The form factor and inner probability of the relative motion of two trapped electrons, for l = 3

One particle moves in the 3D continuum with H = −½∇² + V, where V = 1/(4r) + r²/2. Its lowest state with angular momentum l = 3 is ψ, with energy E₀. Enclose the form factor F = ⟨sin(qr)/(qr)⟩ at q = 1 and the inner probability P that r < 3/2, using trial functions that are r³ exp(−κr) times a polynomial of n terms. Bounds are rounded outwards. Widths are taken from the printed bounds; other table entries, intermediate steps and diagnostics use unrounded values.

The bound τ is rounded up, except where it multiplies another number. The table's energies E are rounded up too.

Dropping the repulsion leaves an oscillator, so the second l = 3 level is at least β = 13/2.

Take the radial trial function φ = (1 − 3r)g, with g = r³ exp(−8r/3). Averages over the density g²r² are [rᵏ] = (k + 8)!/(40320×(16/3)ᵏ). Hφ = hg, with h = 275/(12r) − 1595/36 + 32r/3 + r²/2 − 3r³/2. The squared norm is 1 − 81/8 + 3645/128 = 2477/128, while [(1 − 3r)h] ≈ 275/18 − 2035/18 + 15507/64 − 25515/256 − 40095/2048 + 66.07452 ≈ 91.3480 and [h²] ≈ 439.318. So E ≈ 4.7204, which before rounding leaves the variance σ² ≈ 0.41935. By Temple and Eckart, φ's angle to ψ has tan θ ≤ τ = σ/(β − E) = 0.64757/1.7796 ≈ 0.3639.

Expanding ⟨ψ|A|φ⟩ about either state shows that their means differ by at most τ(Δ + Δ_ψ), where Δ and Δ_ψ are the standard deviations of A in φ and ψ. For A = sin(r)/(r), φ has ⟨A⟩ ≈ 0.3998 and ⟨A²⟩ ≈ 0.21832, so Δ = 0.2418. The gap limits ψ's spread: Aψ's excited part has the energy ½⟨A′²⟩, so Δ_ψ² ≤ ⟨A′²⟩/(2(β − E)) ≤ 0.2651², as |A′| ≤ 1/2. So ⟨A⟩ ≤ 0.3998 + 0.3639×(0.2418 + 0.2651) ≈ 0.5843, and likewise ⟨A⟩ ≥ 0.215.

In φ, P = 1 − 2552.5 exp(−8) ≈ 0.1437 = sin²(0.3888). A projector's angle changes by at most θ ≤ 0.3490, so P lies in [0.001, 0.453].

Each row takes the round κ with the least τ, in a range set by a numerical estimate of ⟨r⟩, with round coefficients up to n = 2 and Ritz vectors beyond, all evaluated in exact rationals. The times leave out the search:
n | κ | ms | E | σ | τ | F in φ | in ψ | P in φ | in ψ
1 | 9/4 | 0.4 | 4.89410 | 1.24 | 0.775 | 0.4565 | [0.040, 0.873] | 0.2389 | [0.000, 0.848]
2 | 8/3 | 1 | 4.72045 | 0.648 | 0.364 | 0.3998 | [0.215, 0.585] | 0.1437 | [0.001, 0.453]
3 | 10/3 | 1 | 4.65376 | 0.404 | 0.219 | 0.4153 | [0.310, 0.521] | 0.1279 | [0.022, 0.302]
4 | 8/3 | 2 | 4.64281 | 0.333 | 0.180 | 0.4159 | [0.331, 0.501] | 0.1256 | [0.033, 0.265]
6 | 11/3 | 3 | 4.62929 | 0.0910 | 0.0487 | 0.4208 | [0.398, 0.444] | 0.1180 | [0.088, 0.152]
8 | 11/3 | 3 | 4.62851 | 0.0312 | 0.0167 | 0.4211 | [0.413, 0.429] | 0.1179 | [0.107, 0.129]
12 | 9/2 | 8 | 4.62844 | 0.00155 | 0.000830 | 0.42114 | [0.42075, 0.42153] | 0.1181 | [0.1175, 0.1187]

The last intervals are 0.19% and 1.0% of their middles wide. Finite differences (uncertified) give F = 0.4211 and P = 0.1181, and the rest of the spectrum from 6.62, so β keeps 94% of the gap. The worked φ's true tan θ is 0.15, against 0.37. For F, the true Δ_ψ is 0.202, against the last row's bound of 0.259.